Bottom of the lowest band, from local energies, in a one-dimensional lattice without a centre of inversion

A particle in the infinite continuum has H = −∇² + V, where

V = −4 C₁ + 3 C₂ − 1.5 C₃ − 2.5 C₄
C₁ = sin x
C₂ = sin 2x
C₃ = cos 3x
C₄ = sin 3x

Here x is the position times the lattice's wave number b, and energies are in units of ħ²b²/2m. Bound the least energy E₀, which is measured from V's mean.

Bounds are rounded outwards (lower ones down, upper ones up). Percentages come from the printed numbers.

Term by term V ≥ −(4×1 + 3×1 + 1.5×1 + 2.5×1) = −11, and subdividing the cell proves V ≥ v = −8.67. To improve on E₀ ≥ −8.67, write H = (∇ + ∇S)†·(∇ + ∇S) + ε, with S real and periodic. Here ε = V + ∇²S − |∇S|² is the local energy of exp(−S). The first term is nonnegative and annihilates exp(−S), so min ε ≤ E₀ ≤ max ε (Barta).

Build S from C₁, C₂, C₃ and C₄. Each symmetrized wave C below has −∇²C = tC, so its coefficient in ∇Cᵢ·∇Cⱼ is that in CᵢCⱼ times (tᵢ + tⱼ − t)/2.

wave | t | size at most
C₁ | 1 | 1
C₂ | 4 | 1
C₃ | 9 | 1
C₄ | 9 | 1
C₅ = cos x | 1 | 1
C₆ = cos 2x | 4 | 1
C₇ = cos 4x | 16 | 1
C₈ = sin 4x | 16 | 1
C₉ = cos 5x | 25 | 1
C₁₀ = sin 5x | 25 | 1
C₁₁ = cos 6x | 36 | 1
C₁₂ = sin 6x | 36 | 1

C₁² = 1/2 − (1/2) C₆, so |∇C₁|² = 1/2 + (1/2) C₆
C₁C₂ = (1/2) C₅ − (1/2) C₃, so ∇C₁·∇C₂ = C₅ + C₃
C₁C₃ = −(1/2) C₂ + (1/2) C₈, so ∇C₁·∇C₃ = −(3/2) C₂ − (3/2) C₈
C₁C₄ = (1/2) C₆ − (1/2) C₇, so ∇C₁·∇C₄ = (3/2) C₆ + (3/2) C₇
C₂² = 1/2 − (1/2) C₇, so |∇C₂|² = 2 + 2 C₇
C₂C₃ = −(1/2) C₁ + (1/2) C₁₀, so ∇C₂·∇C₃ = −3 C₁ − 3 C₁₀
C₂C₄ = (1/2) C₅ − (1/2) C₉, so ∇C₂·∇C₄ = 3 C₅ + 3 C₉
C₃² = 1/2 + (1/2) C₁₁, so |∇C₃|² = 9/2 − (9/2) C₁₁
C₃C₄ = (1/2) C₁₂, so ∇C₃·∇C₄ = −(9/2) C₁₂
C₄² = 1/2 − (1/2) C₁₁, so |∇C₄|² = 9/2 + (9/2) C₁₁

For S = s₁C₁ + s₂C₂ + s₃C₃ + s₄C₄, ε has mean −0.5 s₁² − 2 s₂² − 4.5 s₃² − 4.5 s₄², and its terms include C₁ times −4 − s₁ + 6 s₂s₃, C₂ times 3 − 4 s₂ + 3 s₁s₃, C₃ times −1.5 − 9 s₃ − 2 s₁s₂ and C₄ times −2.5 − 9 s₄.

The coefficients −4, 0.75, −1/6 and −5/18 would make ∇²S cancel V. Tuned for a term-by-term estimate, S = −0.17 C₃ − 0.27 C₄ gives
ε = −0.4581 − 4 C₁ + 3 C₂ + 0.03 C₃ − 0.07 C₄ − 0.198 C₁₁ + 0.4131 C₁₂.
The waves add up to at most 7.712 in size, so E₀ ≥ −8.18.

Tuned for the true minimum, S = −0.51 C₁ + 0.88 C₂ + 0.043 C₃ − 0.03 C₄ gives
ε = −1.6912205 − 3.26296 C₁ − 0.58579 C₂ − 0.9894 C₃ − 2.23 C₄ + 1.056 C₅ − 0.17595 C₆ − 1.5947 C₇ − 0.06579 C₈ + 0.1584 C₉ + 0.22704 C₁₀ + 0.0042705 C₁₁ − 0.01161 C₁₂.
Subdivision proves −4.98 ≤ ε ≤ 5.9 everywhere.

Since min ε is concave in S, it can be maximized numerically, and then proved by subdivision. The listed waves join S in order of their terms' sizes in the last ε above. The shortfall is measured from the upper end of −4.708707 ≤ E₀ ≤ −4.708706, which Ritz's method and a Schur complement give in 53 fully symmetric functions (the ground state is positive, so it has that symmetry).

waves in S | rounded coefficients of C₁, C₂, C₃, C₄ | E₀ ≥ | relative shortfall | time
C₁, C₂, C₃ and C₄ | −0.51, 0.89, 0.044, −0.029 | −4.966 | 5.5% | 24 ms
+ C₅, C₇ | −1.7, 0.31, −0.06, −0.12 | −4.744 | 0.75% | 40 ms
+ C₆, C₉, C₁₀ | −2.4, 0.21, −0.10, −0.03 | −4.70959 | 0.019% | 59 ms
+ C₈, C₁₁, C₁₂ | −2.3, 0.28, −0.04, −0.04 | −4.70907 | 0.0077% | 88 ms

Add one wave to C₁, C₂, C₃ and C₄ and optimize again, for six of the eight others. C₅ with a rounded coefficient of 0.70 gives E₀ ≥ −4.812 (removing 60% of the shortfall), C₆ with −0.30 gives −4.849 (45%), C₇ with −0.063 gives −4.810 (61%), C₈ with −0.023 gives −4.886 (31%), C₉ with 0.014 gives −4.824 (55%) and C₁₀ with −0.016 gives −4.924 (16%).

Second-order perturbation theory gives −4²×(1/2)/1 − 3²×(1/2)/4 − 1.5²×(1/2)/9 − 2.5²×(1/2)/9 ≈ −9.597, which is provably too low, by about 104% of |E₀|.